Ground-state energy in 16 dimensions of jellium with the softened repulsion 1/√(r² + 1)

Identical classical particles lie in 16 dimensions at mean density 1, with the pair energy v(r) = 1/√(r² + 1). A uniform neutralizing background removes the k = 0 Fourier component. Bound e₀, the infimum of the energy per particle e over all periodic configurations, with any cell and any number of particles in it.

Bounds are rounded outwards (lower ones down, upper ones up). Gaps come from the printed bounds, and shares of the slack are rounded so that they add up.

The potential is a mixture of Gaussians, v = ∫ exp(−τr²) dμ with dμ = τ^(−1/2) exp(−τ) dτ/√π. Each is positive and has a positive transform, so it contributes at least the larger of 0 and [(π/τ)⁸ − 1]/2, before the background is subtracted. So split v at τ = π into the narrow part s and the wide part w, with ŵ(k) = ∫₀^π (π/τ)⁸ exp(−π²k²/τ) dμ. Poisson summation gives
e = b + ½ Σ n s(r) + ½ Σ m ŵ(k),
where n is the mean number of partners at distance r, m ≥ 0 is the Bragg intensity at |k| > 0 (1 for each reciprocal vector of a lattice), and transforms use exp(−2πik·x). Both sums are nonnegative, as in Onsager's argument, so e₀ ≥ b = [−ŝ(0) − w(0)]/2 ≈ (−0.0039476 − 0.9878111)/2, which rounds down to −0.4958794.

Crystals, with both sums taken over all shells and their tails bounded:
crystal | first two r (n) | ½ Σ n s | first two k (m) | ½ Σ m ŵ | e, at most
Barnes–Wall | 1.682 (4320), 2.06 (61440) | 0.001172 | 1.682 (4320), 2.06 (61440) | 0.007277 | −0.48743
D₁₆⁺ | 1.414 (480), 2 (61920) | 0.00225 | 1.414 (480), 2 (61920) | 0.03424 | −0.45938
D₁₆* | 1.044 (32), 1.477 (480) | 0.004635 | 1.354 (480), 1.915 (29152) | 0.080729 | −0.41051
D₁₆ | 1.354 (480), 1.915 (29152) | 0.003915 | 1.044 (32), 1.477 (480) | 0.678295 | 0.18634
ℤ¹⁶ | 1 (32), 1.414 (480) | 0.007166 | 1 (32), 1.414 (480) | 1.460683 | 0.97197

The sums can't both be small. For any radial Schwartz function g, Σ n g(r) − Σ m ĝ(k) = ĝ(0) − g(0), so g ≤ s and ĝ ≥ −ŵ give Cohn and Kumar's bound e₀ ≥ b + [ĝ(0) − g(0)]/2. One shell, the same in r and k, satisfies this identity for every cubic in x = πr² times e⁻ˣ if x² − 15x + 45 = 0 and n = m = eˣ/((1/4)x − 1). The larger root is x = 10.85, so r = 1.8588 and n = 30199. A cubic can thus gain at most (30199/2)(5.773×10⁻⁸ + 2.569×10⁻⁷), which rounds up to 0.00476. With x = πr² and y = πk², the transform takes x, x², x³ times e⁻ˣ to 8 − y, 72 − 18y + y², 720 − 270y + 30y² − y³ times e⁻ʸ. So
g = (−0.0117 − 0.00119x + 0.000593x² − (3.31×10⁻⁵)x³) e⁻ˣ has
ĝ = (−0.002356 − 0.000547y − 0.0004y² + (3.31×10⁻⁵)y³) e⁻ʸ.
Interval arithmetic proves both inequalities for this pair, which gains 0.004672: e₀ ≥ −0.4913.

Optimized polynomials, verified in the same way. Gaps are relative to the correlation energy, 0.4874, by which the upper bound undercuts the 0 of uncorrelated particles. The shells (uncertified) are the first with a weight over 0.001 in the relaxed optimum, the cheapest n, m ≥ 0 that obey Poisson's formula to that degree. No configuration need have them.
degree | r (n) | k (m) | lower bound | gap | seconds
3 | 1.859 (3.02×10⁴) | 1.859 (3.02×10⁴) | −0.49113 | 0.76% | 0.1
7 | 1.778 (1.29×10⁴), 2.38 (1.07×10⁶) | 1.778 (1.29×10⁴), 2.381 (1.06×10⁶) | −0.48956 | 0.44% | 0.2
11 | 1.753 (9825), 2.288 (4.75×10⁵) | 1.753 (9825), 2.288 (4.75×10⁵) | −0.48902 | 0.33% | 0.2
19 | 1.741 (8620), 2.243 (3.16×10⁵) | 1.741 (8620), 2.243 (3.16×10⁵) | −0.48877 | 0.27% | 0.3
31 | 1.739 (8438), 2.235 (292789) | 1.739 (8438), 2.235 (292789) | −0.48875 | 0.27% | 0.5
So −0.48875 ≤ e₀ ≤ −0.48743.

On the Barnes–Wall crystal, the slack n (s − g)/2 or m (ŵ + ĝ)/2 of the last g is shared as 10.8% at r = 1.682, 20.9% at r = 2.06, 6.3% at r = 2.378, 23.3% at k = 1.682, 28.2% at k = 2.06, 7.2% at k = 2.378 and 3.3% farther out.